Rydberg blockade on a ring of 19, at detuning Δ = 4

19 atoms are numbered around a ring, and atoms up to three places apart are blockaded. No such pair may be doubly excited. In units of half the Rabi frequency, H = −Σ σˣᵢ − Δk on the allowed configurations, where k counts excited atoms and Δ = 4. Bound the lowest energy E₀.

Bounds, including those on Hψ/ψ, ⟨k⟩ and the cliques' levels, are rounded outwards (lower ones down, upper ones up). Widths come from the printed bounds.

Keeping the blockade only inside the cliques {1,2,3,4}, {5,6,7}, {8,9,10,11}, {12,13,14,15}, {16,17,18,19} enlarges the space, which can only lower the energy. Each clique is then a superatom whose drive grows as √size, with lowest level −(4 + √(16 + 4×4))/2 > −4.829 and −(4 + √(16 + 4×3))/2 > −4.646, so E₀ ≥ −4×4.829 − 4.646 = −23.962.

Off-diagonal elements are ≤ 0, so E₀ ≥ min Hψ/ψ for any ψ > 0 (Barta). The N(k) configurations with k excitations leave at most F(k) atoms free to be excited. Take ψ = 1.04ᵏ. Then Hψ/ψ (last column) is lowest for an excited set that leaves the most free:
k | N | such a set | its free atoms | F | −k/1.04 − 4k − 1.04F ≥
0 | 1 | {} | {1…19} | 19 | −19.76
1 | 19 | {1} | {5…16} | 12 | −17.45
2 | 114 | {1,5} | {9…16} | 8 | −18.25
3 | 228 | {1,5,9} | {13,14,15,16} | 4 | −19.05
4 | 95 | {1,5,9,13} | {} | 0 | −19.85
So this ψ gives E₀ ≥ −19.85. From above, ψ = 1.9ᵏ weights the rows by N×3.61ᵏ ≈ 1, 68.6, 1486, 10,726, 16,134. The unrounded weights give ⟨k⟩ ≥ 3.510, so E₀ ≤ −(4 + 2/1.9)⟨k⟩ ≤ −17.73.

Now let ψ be any function of k. Barta gives E₀ ≥ −19.32 if every ratio r(k) = ψ(k+1)/ψ(k) has F(k)r(k) ≤ 19.32 − 4k − k/r(k−1). Rounding each down:
  r(0) = 19.32/19 → 1.016
  r(1) = (19.32 − 4 − 1/1.016)/12 → 1.194
  r(2) = (19.32 − 8 − 2/1.194)/8 → 1.205
  r(3) = (19.32 − 12 − 3/1.205)/4 → 1.207
and finally 19.32 − 16 − 4/1.207 ≈ 0.0060 ≥ 0. This is a tridiagonal eigenproblem with squared off-diagonals (k+1)F(k) = 19, 24, 24, 16. Rayleigh's upper bound replaces F(k) by its mean (k+1)N(k+1)/N(k), giving 19, 2²×114/19 ≈ 24.0, 3²×228/114 ≈ 18.0, 4²×95/228 ≈ 6.67.

Barta's and Rayleigh's bounds, each optimized separately, with parameters counted after symmetry and widths relative to the 2.2759 that driving provably gains below −16:
  ψ(k), from the two tridiagonal eigenvalues (4 parameters): [−19.3154, −17.8534], 64%
  × a factor per free atom (5 parameters): [−18.6455, −18.2201], 19%
  × pair factors at distance 2 in the blockade graph (7 parameters): [−18.5512, −18.2258], 14%
  eigenvector (all 457 configurations): [−18.2760, −18.2759]

Eigenvectors also give E₀ ≥ −17.4046 at Δ = 3.75 and −19.1601 at 4.25. By concavity in Δ, the ground state's ⟨k⟩ lies between 4(18.2759 − 17.4046) = 3.4852 and 4(19.1601 − 18.2759) = 3.5368. So a measurement finds one of the 95 maximum independent sets with probability ≥ ⟨k⟩ − 3 ≥ 0.4852 (numerically 0.60).